What an optimal T2′ certificate looks like

Example 1: nitroxyl with its O–N–H angle at 180°, in 6-31G**

Nitroxyl (HNO, SMILES N=O), with its O–N–H angle set to 180°. Its nuclei are fixed at these points, in Å:
N 0.397 0.357 0
O −0.496 −0.446 0
H 1.188 1.066 0
We keep 12 electrons in 31 delocalized RHF/6-31G** orbitals, and freeze 4 core electrons. They are named by their main parts. Filled in Hartree–Fock: 1 = σ(N–O) + sp(O), 2 = σ(N–H) − sp(O), 3 = σ(N–O) − σ(N–H) − sp(O), 4 = p(N) + p(O), 5 = πz(N–O), 6 = p(N) − p(O). Empty: 7 = πz*(N–O), 8 = σ*(N–O) + σ*(N–H), 9 = σ*(N–O) − σ*(N–H). Outer (empty, and beyond the valence shells): 10–18 = s, px, py, pz, dxy, dyz, dz², dxz, dx²−y² on N; 19–27 = s, px, py, pz, dxy, dyz, dz², dxz, dx²−y² on O; 28–31 = s, px, py, pz on H.

H is the Hamiltonian in these orbitals, defined by its integrals rounded to doubles, and E₀ is its lowest singlet energy, in this finite basis and not the continuum. Energies are in millihartree, measured from the Hartree–Fock energy, rounded to −129.66495 hartree. Hartree–Fock means the solution that our iterations reach, which need not be the lowest. Bounds are proved, rounding errors included, and other numbers are only computed. The bounds are rounded outwards, and the windows between them come from the printed numbers. A solve can stop short of its optimum, usually by under 0.1 millihartree, so two solves of the same program can differ slightly.

A lower bound L comes from a semidefinite program that writes H − L as a sum of squares, plus terms that vanish at this electron number and spin. The P, Q and G conditions supply the squares O†O in which O is a sum of terms a_p a_q (P), of terms a†_p a†_q (Q), or of terms a†_p a_q and a constant (G). The T2′ condition supplies (C + u)†(C + u) + (C + v)(C + v)†, whose three-body parts cancel. Here C is a sum of cubic terms a†_p a_q a_r, and u and v are sums of single annihilators. We use the doublet part of T2′, in which C has spin ½ and is a sum of terms E_pq a_r, where E_pq = a†_p↑ a_q↑ + a†_p↓ a_q↓. The dual program minimizes the energy over one- and two-electron density matrices that give the vanishing terms a zero mean and no allowed square a negative one. No real state need have these relaxed density matrices. A square's mean is a quadratic form in its coefficients, so each condition says that this form's matrix has no negative eigenvalue. To write it, we normal-order the terms with respect to Hartree–Fock, and count distinct products of spin-orbital operators as orthonormal.

An upper bound comes from a trial state, for which we try two or more choices of orbitals and starting point, suggested by a rough solve with T2′, and keep the most promising. Apart from the bound, we compute the state's second-order perturbation correction, from a random sample of its terms if there are too many to sum. After the rough solve, each solve starts near the trial state's density matrices or from an earlier solution, so a relaxed value that hardly affects the lower bound can stay too close to the trial state's.

A selected-CI trial state of about 1 million determinants in natural orbitals gives E₀ ≤ −370.7, and second-order perturbation theory would lower its energy by 4.0. P, Q and G give E₀ ≥ −510.7, so the window between the bounds is 140.0 wide. Adding T2′ gives E₀ ≥ −381.8, a window of 11.1.

Where the energy is. The pair energy of two occupied orbitals is the mean of the terms of H that move an electron from each into the empty orbitals.
pair (a selection) | in the trial state | relaxed, with P, Q and G | relaxed, with T2′ too
1,1 | −8.7 | −18.1 | −9.2
2,2 | −12.7 | −19.5 | −13.2
2,3 | −15.9 | −21.9 | −16.6
3,3 | −16.0 | −21.7 | −16.6
3,4 | −14.1 | −17.6 | −14.7
3,5 | −24.5 | −29.5 | −25.1
4,5 | −15.7 | −17.5 | −15.7
5,5 | −23.1 | −25.8 | −18.5

Where the slack is. The certificate isn't unique, since a conserved quantity such as N̂ times an annihilator can be moved between C and u and v. We move all of those out of C, which makes its coefficients traceless. A block's weight is the sum of its squared coefficients, its rank counts its orthogonal squares that weigh over 1 millihartree, and its slack is the mean of its squares in the trial state. The slacks add up to the window, apart from rounding. A spin multiplet of squares counts once in the rank, and in full in the weight. With T2′, the ranks can depend on how many squares our solver starts with, and need not be what the optimum requires. With P, Q and G alone:
block | rank | weight | slack
singlet P | 323 | 51000 | 21.98
triplet P | 249 | 99000 | 14.60
singlet Q | 16 | 1800 | 8.73
triplet Q | 7 | 770 | 4.34
singlet G | 146 | 58000 | 64.08
triplet G | 94 | 29000 | 26.18
With T2′:
block | rank | weight | slack
singlet P | 145 | 14000 | 0.21
triplet P | 101 | 14000 | 0.24
singlet Q | 3 | 240 | 0.18
triplet Q | 1 | 3.0 | 0.02
singlet G | 26 | 5700 | 1.28
triplet G | 9 | 310 | 0.01
T2′ | 37 | 86000 | 9.03

Dressed annihilators. The Hartree–Fock state is annihilated by a_s if s is empty and by a†_s if s is filled. So call a_s the leading term of s, in u if s is empty and in v if it is filled. Let Z be the Gram matrix of the T2′ squares' coefficients, shared equally between the two spins, and let W be its block on the leading terms. Column s of Z W⁻¹ defines a square τ_s with the coefficient 1 on the leading term of s and 0 on the other leading terms. Here W is nearly singular, so in forming the τ_s we don't count the leading terms of 6 and 7. With no repulsion, W could be f − μ on the empty orbitals and μ − f on the filled ones, for the Fock matrix f and a Fermi level μ. The table compares them, for the valence orbitals and one outer orbital of each type. It then gives, in thousandths, the trial state's mean of the leading term's square alone (n_s or 1 − n_s, for one spin), its mean of τ_s, and the mean of τ_s at the relaxed density matrices of P, Q and G, where a negative value is a violation. We start the solver with each W_ss near |f_ss − μ|. We stop it once the bound has settled, so a W_ss that hardly affects the bound can still be well off its optimal value.
orbital (a selection) | f_ss | W_ss | leading term alone | τ_s | τ_s, relaxed
1 | −1484 | 1004 | 9.9 | 0.29 | −10.5
2 | −986 | 582 | 14.7 | 0.50 | −12.8
3 | −716 | 346 | 21.1 | 0.67 | −13.4
4 | −655 | 252 | 32.2 | 2.04 | −26.7
5 | −564 | 229 | 32.7 | 2.14 | −27.9
6 | −330 | 6 | 486.9 | – | –
7 | 166 | 19 | 504.0 | – | –
8 | 322 | 152 | 16.8 | 2.60 | 0.9
9 | 921 | 624 | 12.6 | 0.28 | −4.5
10 | 1114 | 936 | 1.7 | 0.14 | −0.3
11 | 1074 | 869 | 3.0 | 0.10 | −0.7
14 | 2892 | 2496 | 1.7 | 0.07 | −1.0
19 | 2038 | 1751 | 3.3 | 0.07 | −0.5
20 | 1300 | 1059 | 4.1 | 0.11 | −0.7
23 | 2584 | 2246 | 1.7 | 0.06 | −1.0
28 | 856 | 641 | 0.8 | 0.18 | 0.6
29 | 2861 | 2453 | 0.4 | 0.02 | −0.1

Off the diagonal:
orbitals (a selection) | f_st | W_st
18,27 (empty) | 556 | 497
14,16 (empty) | −506 | −498
14,28 (empty) | 464 | 395
19,23 (empty) | 442 | 414

Double excitations. If the state has the amplitude t on the excitation i↑ j↓ → a↑ b↓, then to first order τ_a needs the term −t E_bj a_i and τ_i the term t E_jb a_a, in order to vanish on it. First-order perturbation theory with the diagonal of f gives t = −(ai|bj)/Δ, where Δ = f_aa + f_bb − f_ii − f_jj. The trial state's counterpart is ⟨a†_a↑ a†_b↓ a_j↓ a_i↑⟩.
i,j → a,b (a selection) | (ai|bj) | Δ | first-order t | trial state | coefficient in τ_a | in τ_i
1,1 → 9,9 | 100 | 4810 | −0.021 | −0.024 | 0.023 | −0.024
2,2 → 8,8 | 98 | 2616 | −0.037 | −0.044 | 0.036 | −0.041
3,2 → 8,8 | −36 | 2346 | 0.015 | 0.022 | −0.018 | 0.022
3,2 → 9,8 | 61 | 2945 | −0.021 | −0.022 | 0.023 | −0.021
3,3 → 8,8 | 63 | 2076 | −0.030 | −0.037 | 0.044 | −0.041
3,3 → 9,9 | 102 | 3274 | −0.031 | −0.033 | 0.038 | −0.034
4,4 → 7,7 | 18 | 1642 | −0.011 | 0.073 | – | −0.008
4,6 → 7,7 | 2 | 1317 | −0.002 | 0.021 | – | −0.009
5,3 → 7,9 | 95 | 2367 | −0.040 | −0.019 | – | −0.040
5,5 → 7,7 | 182 | 1460 | −0.125 | −0.078 | – | −0.179
5,5 → 22,22 | 79 | 3610 | −0.022 | −0.020 | 0.026 | −0.009
6,6 → 7,7 | 22 | 992 | −0.022 | −0.449 | – | –
6,6 → 7,13 | −3 | 1743 | 0.002 | −0.054 | – | –
6,6 → 7,22 | 2 | 2067 | −0.001 | 0.023 | – | –
6,6 → 7,31 | −2 | 3228 | 0.001 | −0.018 | – | –

Other terms. These are the largest coefficients of E_pq a_r in some of the τ_s. Before each we give the integral (sr|pq), to which its product with a†_s contributes.

τ_3:
p,q,r | (sr|pq) | coefficient
28,28,8 | 87 | −0.12
31,31,8 | 126 | −0.10
28,8,28 | 38 | −0.10
31,31,2 | −182 | 0.09
30,30,8 | 121 | −0.09
29,29,8 | 120 | −0.09
30,30,2 | −184 | 0.09
29,29,2 | −185 | 0.09

τ_4:
p,q,r | (sr|pq) | coefficient
4,6,6 | 180 | −0.17
23,23,6 | −156 | 0.15
24,24,6 | −144 | 0.15
25,25,6 | −141 | 0.15
26,26,6 | −141 | 0.15
27,27,6 | −148 | 0.14
19,19,6 | −120 | 0.14
22,22,6 | −129 | 0.13

τ_13:
p,q,r | (sr|pq) | coefficient
28,28,7 | −19 | 0.04
13,7,7 | 84 | 0.04
7,5,7 | −73 | −0.03
10,7,10 | 5 | 0.03
13,7,13 | −86 | 0.03
13,7,5 | 52 | 0.03
22,22,5 | −37 | 0.03
10,5,10 | 17 | 0.02

How the squares rebuild H. The term a†_s↑ a†_p↓ a_q↓ a_r↑ has the coefficient (sr|pq) in H. The T2′ squares supply it through products of a cubic term with a single operator from u or v, which can carry any of the four indices, and through products of two cubic terms. Up to rounding, the parts in each row add up to the integral.
integral (a selection) | value | single s | single r | single p | single q | two cubic terms | P | Q and G
(2,3|2,3) | 142 | 22 | 18 | 22 | 18 | 39 | 1 | 22
(2,3|5,7) | −109 | −18 | −6 | −25 | −2 | −45 | 0 | −14
(2,3|8,9) | 98 | 26 | 12 | 2 | 10 | 37 | 1 | 8
(3,9|3,9) | 102 | 12 | 23 | 12 | 23 | 9 | 3 | 19
(4,6|4,6) | 180 | 48 | 2 | 48 | 2 | 47 | 1 | 33
(4,6|5,7) | 148 | 35 | 2 | 33 | 4 | 54 | 0 | 19
(5,7|5,7) | 182 | 45 | 5 | 45 | 5 | 47 | 1 | 35
(8,9|8,9) | 120 | 2 | 17 | 2 | 17 | 38 | 34 | 10
(8,28|8,28) | 91 | −2 | 26 | −2 | 26 | 7 | 35 | 1

Example 2: thionyl imide with its N–S–O angle at 100°, in 6-31G

The definitions and methods carry over from above, with every symbol now referring to this example.

Thionyl imide (HNOS, SMILES N=S=O), with its N–S–O angle set to 100°. Its nuclei are fixed at these points, in Å:
N 0.388 −1.172 0
S −0.455 0.096 0
O 0.588 1.089 0
H −0.132 −2.037 0
We keep 18 electrons in 26 localized RHF/6-31G orbitals, and freeze 14 core electrons. Filled in Hartree–Fock: 1 = sp(N), 2 = σ(N–S), 3 = πz(N–S), 4 = σ(N–H), 5 = sp(S), 6 = σ(S–O), 7 = s(O), 8 = p(O), 9 = pz(O). Empty: 10 = σ*(N–S), 11 = πz*(N–S–O), 12 = σ*(N–H), 13 = σ*(S–O). Outer (empty, and beyond the valence shells): 14–17 = s, px, py, pz on N; 18–21 = s, px, py, pz on S; 22–25 = s, px, py, pz on O; 26 = s on H.

Energies are in millihartree, measured from the Hartree–Fock energy, rounded to −527.07600 hartree.

A selected-CI trial state of about 1 million determinants in localized orbitals gives E₀ ≤ −343.6, and second-order perturbation theory would lower its energy by 5.1. P, Q and G give E₀ ≥ −446.5, so the window between the bounds is 102.9 wide. Adding T2′ gives E₀ ≥ −352.9, a window of 9.3.

Where the energy is.
pair (a selection) | in the trial state | relaxed, with P, Q and G | relaxed, with T2′ too
1,1: sp(N), sp(N) | −11.6 | −17.7 | −12.2
2,3: σ(N–S), πz(N–S) | −20.6 | −25.1 | −21.0
3,3: πz(N–S), πz(N–S) | −21.5 | −24.9 | −21.6
4,4: σ(N–H), σ(N–H) | −18.1 | −24.2 | −18.5
6,8: σ(S–O), p(O) | −14.9 | −18.4 | −15.6
6,9: σ(S–O), pz(O) | −22.6 | −25.5 | −22.9
7,9: s(O), pz(O) | −13.7 | −17.2 | −14.2
8,9: p(O), pz(O) | −20.6 | −23.6 | −21.3
9,9: pz(O), pz(O) | −21.5 | −25.4 | −21.6

Where the slack is. With P, Q and G alone:
block | rank | weight | slack
singlet P | 142 | 8600 | 8.00
triplet P | 100 | 21000 | 9.91
singlet Q | 34 | 3100 | 10.03
triplet Q | 10 | 1100 | 2.32
singlet G | 165 | 30000 | 55.35
triplet G | 98 | 12000 | 17.23
With T2′:
block | rank | weight | slack
singlet P | 58 | 3800 | 0.08
triplet P | 36 | 2200 | 0.01
singlet Q | 7 | 720 | 0.14
triplet Q | 0 | under 1 | 0.00
singlet G | 20 | 3100 | 1.53
triplet G | 11 | 150 | 0.00
T2′ | 28 | 36000 | 7.44

Dressed annihilators.
orbital (a selection) | f_ss | W_ss | leading term alone | τ_s | τ_s, relaxed
1 sp(N) | −603 | 201 | 15.8 | 1.12 | −6.8
2 σ(N–S) | −1028 | 624 | 14.3 | 0.48 | −6.7
3 πz(N–S) | −534 | 216 | 46.8 | 1.43 | −18.2
4 σ(N–H) | −902 | 519 | 13.7 | 0.42 | −7.5
5 sp(S) | −776 | 423 | 11.1 | 0.58 | −9.6
6 σ(S–O) | −1133 | 719 | 14.9 | 0.42 | −5.3
7 s(O) | −923 | 475 | 9.1 | 0.51 | −6.2
8 p(O) | −520 | 131 | 16.2 | 1.03 | −0.7
9 pz(O) | −507 | 167 | 52.1 | 2.17 | −18.0
10 σ*(N–S) | 405 | 330 | 23.2 | 0.76 | −15.2
11 πz*(N–S–O) | 38 | 32 | 88.7 | 3.84 | −25.1
12 σ*(N–H) | 538 | 445 | 12.5 | 0.36 | −5.0
13 σ*(S–O) | 403 | 312 | 23.2 | 0.78 | −13.1
14 outer s(N) | 1365 | 1236 | 3.0 | 0.11 | −0.8
15 outer px(N) | 1001 | 887 | 5.3 | 0.17 | −1.3
18 outer s(S) | 396 | 379 | 3.9 | 0.23 | −1.0
19 outer px(S) | 455 | 442 | 2.3 | 0.18 | −0.4
22 outer s(O) | 1653 | 1488 | 4.2 | 0.12 | −1.4
23 outer px(O) | 1266 | 1104 | 5.0 | 0.16 | −1.2
26 outer s(H) | 855 | 783 | 1.1 | 0.09 | −0.1

Off the diagonal:
orbitals (a selection) | f_st | W_st
6,7 (occupied) | −358 | 297
1,2 (occupied) | −190 | 161
2,4 (occupied) | −180 | 152
2,5 (occupied) | −177 | 162
12,26 (empty) | 394 | 325
13,22 (empty) | 206 | 172
10,16 (empty) | −148 | −114
11,17 (empty) | −142 | −89

Double excitations.
i,j → a,b (a selection) | (ai|bj) | Δ | first-order t | trial state | coefficient in τ_a | in τ_i
1,1 → 15,15: sp(N), sp(N) → outer px(N), outer px(N) | 84 | 3208 | −0.026 | −0.032 | 0.034 | −0.019
2,2 → 10,10: σ(N–S), σ(N–S) → σ*(N–S), σ*(N–S) | 141 | 2866 | −0.049 | −0.057 | 0.054 | −0.063
2,3 → 10,11: σ(N–S), πz(N–S) → σ*(N–S), πz*(N–S–O) | 104 | 2005 | −0.052 | −0.049 | 0.054 | −0.064
3,3 → 11,11: πz(N–S), πz(N–S) → πz*(N–S–O), πz*(N–S–O) | 128 | 1144 | −0.112 | −0.139 | 0.113 | −0.169
3,9 → 11,11: πz(N–S), pz(O) → πz*(N–S–O), πz*(N–S–O) | −25 | 1117 | 0.022 | 0.076 | −0.078 | 0.081
4,4 → 12,12: σ(N–H), σ(N–H) → σ*(N–H), σ*(N–H) | 169 | 2880 | −0.059 | −0.077 | 0.065 | −0.070
5,5 → 11,11: sp(S), sp(S) → πz*(N–S–O), πz*(N–S–O) | 45 | 1628 | −0.028 | −0.028 | 0.025 | −0.043
5,5 → 13,13: sp(S), sp(S) → σ*(S–O), σ*(S–O) | 44 | 2358 | −0.019 | −0.026 | 0.029 | −0.031
6,6 → 13,13: σ(S–O), σ(S–O) → σ*(S–O), σ*(S–O) | 153 | 3072 | −0.050 | −0.056 | 0.050 | −0.061
8,8 → 24,24: p(O), p(O) → outer py(O), outer py(O) | 90 | 3632 | −0.025 | −0.027 | 0.028 | −0.017
8,9 → 10,11: p(O), pz(O) → σ*(N–S), πz*(N–S–O) | 46 | 1470 | −0.031 | −0.031 | 0.037 | −0.041
9,6 → 11,13: pz(O), σ(S–O) → πz*(N–S–O), σ*(S–O) | −94 | 2081 | 0.045 | 0.046 | −0.051 | 0.061
9,9 → 11,11: pz(O), pz(O) → πz*(N–S–O), πz*(N–S–O) | 107 | 1090 | −0.098 | −0.127 | 0.101 | −0.157
9,9 → 25,25: pz(O), pz(O) → outer pz(O), outer pz(O) | 116 | 3466 | −0.033 | −0.029 | 0.037 | −0.018

Other terms.

τ_2, led by σ(N–S):
p,q,r | (sr|pq) | coefficient
1,1,10: sp(N), sp(N), σ*(N–S) | 143 | −0.08
12,12,10: σ*(N–H), σ*(N–H), σ*(N–S) | 120 | −0.07
5,5,10: sp(S), sp(S), σ*(N–S) | −84 | 0.07
17,17,10: outer pz(N), outer pz(N), σ*(N–S) | 113 | −0.07
4,4,10: σ(N–H), σ(N–H), σ*(N–S) | 130 | −0.07
15,15,10: outer px(N), outer px(N), σ*(N–S) | 107 | −0.07
3,11,10: πz(N–S), πz*(N–S–O), σ*(N–S) | 104 | −0.06
2,10,10: σ(N–S), σ*(N–S), σ*(N–S) | 141 | −0.06

τ_3, led by πz(N–S):
p,q,r | (sr|pq) | coefficient
1,1,11: sp(N), sp(N), πz*(N–S–O) | 164 | −0.25
17,17,11: outer pz(N), outer pz(N), πz*(N–S–O) | 131 | −0.23
4,4,11: σ(N–H), σ(N–H), πz*(N–S–O) | 145 | −0.23
12,12,11: σ*(N–H), σ*(N–H), πz*(N–S–O) | 129 | −0.21
14,14,11: outer s(N), outer s(N), πz*(N–S–O) | 99 | −0.17
15,15,11: outer px(N), outer px(N), πz*(N–S–O) | 109 | −0.17
5,5,11: sp(S), sp(S), πz*(N–S–O) | −98 | 0.17
17,11,17: outer pz(N), πz*(N–S–O), outer pz(N) | 57 | −0.17

τ_8, led by p(O):
p,q,r | (sr|pq) | coefficient
8,8,8: p(O), p(O), p(O) | 741 | −0.20
24,24,8: outer py(O), outer py(O), p(O) | 591 | −0.19
23,23,8: outer px(O), outer px(O), p(O) | 577 | −0.17
7,8,7: s(O), p(O), s(O) | 123 | −0.15
7,7,8: s(O), s(O), p(O) | 716 | −0.14
22,22,8: outer s(O), outer s(O), p(O) | 570 | −0.12
9,11,8: pz(O), πz*(N–S–O), p(O) | 163 | −0.11
4,4,8: σ(N–H), σ(N–H), p(O) | 197 | 0.09

τ_11, led by πz*(N–S–O):
p,q,r | (sr|pq) | coefficient
7,7,9: s(O), s(O), pz(O) | 197 | 0.42
9,9,9: pz(O), pz(O), pz(O) | 151 | 0.33
1,1,3: sp(N), sp(N), πz(N–S) | 164 | 0.31
7,9,7: s(O), pz(O), s(O) | 55 | 0.31
8,8,9: p(O), p(O), pz(O) | 163 | 0.30
22,22,9: outer s(O), outer s(O), pz(O) | 119 | 0.30
25,25,9: outer pz(O), outer pz(O), pz(O) | 152 | 0.29
24,24,9: outer py(O), outer py(O), pz(O) | 130 | 0.26

How the squares rebuild H.
integral (a selection) | value | single s | single r | single p | single q | two cubic terms | P | Q and G
(3,11|17,11) | −72 | −13 | 0 | −26 | −1 | −13 | 0 | −19
(4,12|4,12) | 169 | 34 | 35 | 34 | 35 | −6 | 14 | 24
(4,26|12,26) | −70 | −14 | −20 | 1 | −24 | 3 | −16 | 0
(6,13|6,13) | 153 | 39 | 20 | 39 | 20 | 4 | 0 | 32
(7,8|7,8) | 123 | 17 | 8 | 17 | 8 | 3 | 0 | 72
(7,8|22,24) | −67 | −23 | −8 | −7 | −20 | −9 | 0 | 0
(7,9|7,9) | 102 | 37 | 3 | 37 | 3 | 1 | 0 | 21
(7,9|22,25) | 77 | 37 | 8 | 3 | 21 | 8 | 0 | 0
(12,26|12,26) | 92 | −5 | −6 | −5 | −6 | −7 | 120 | 2
(22,25|22,25) | 74 | −1 | 18 | −1 | 18 | 10 | 29 | 0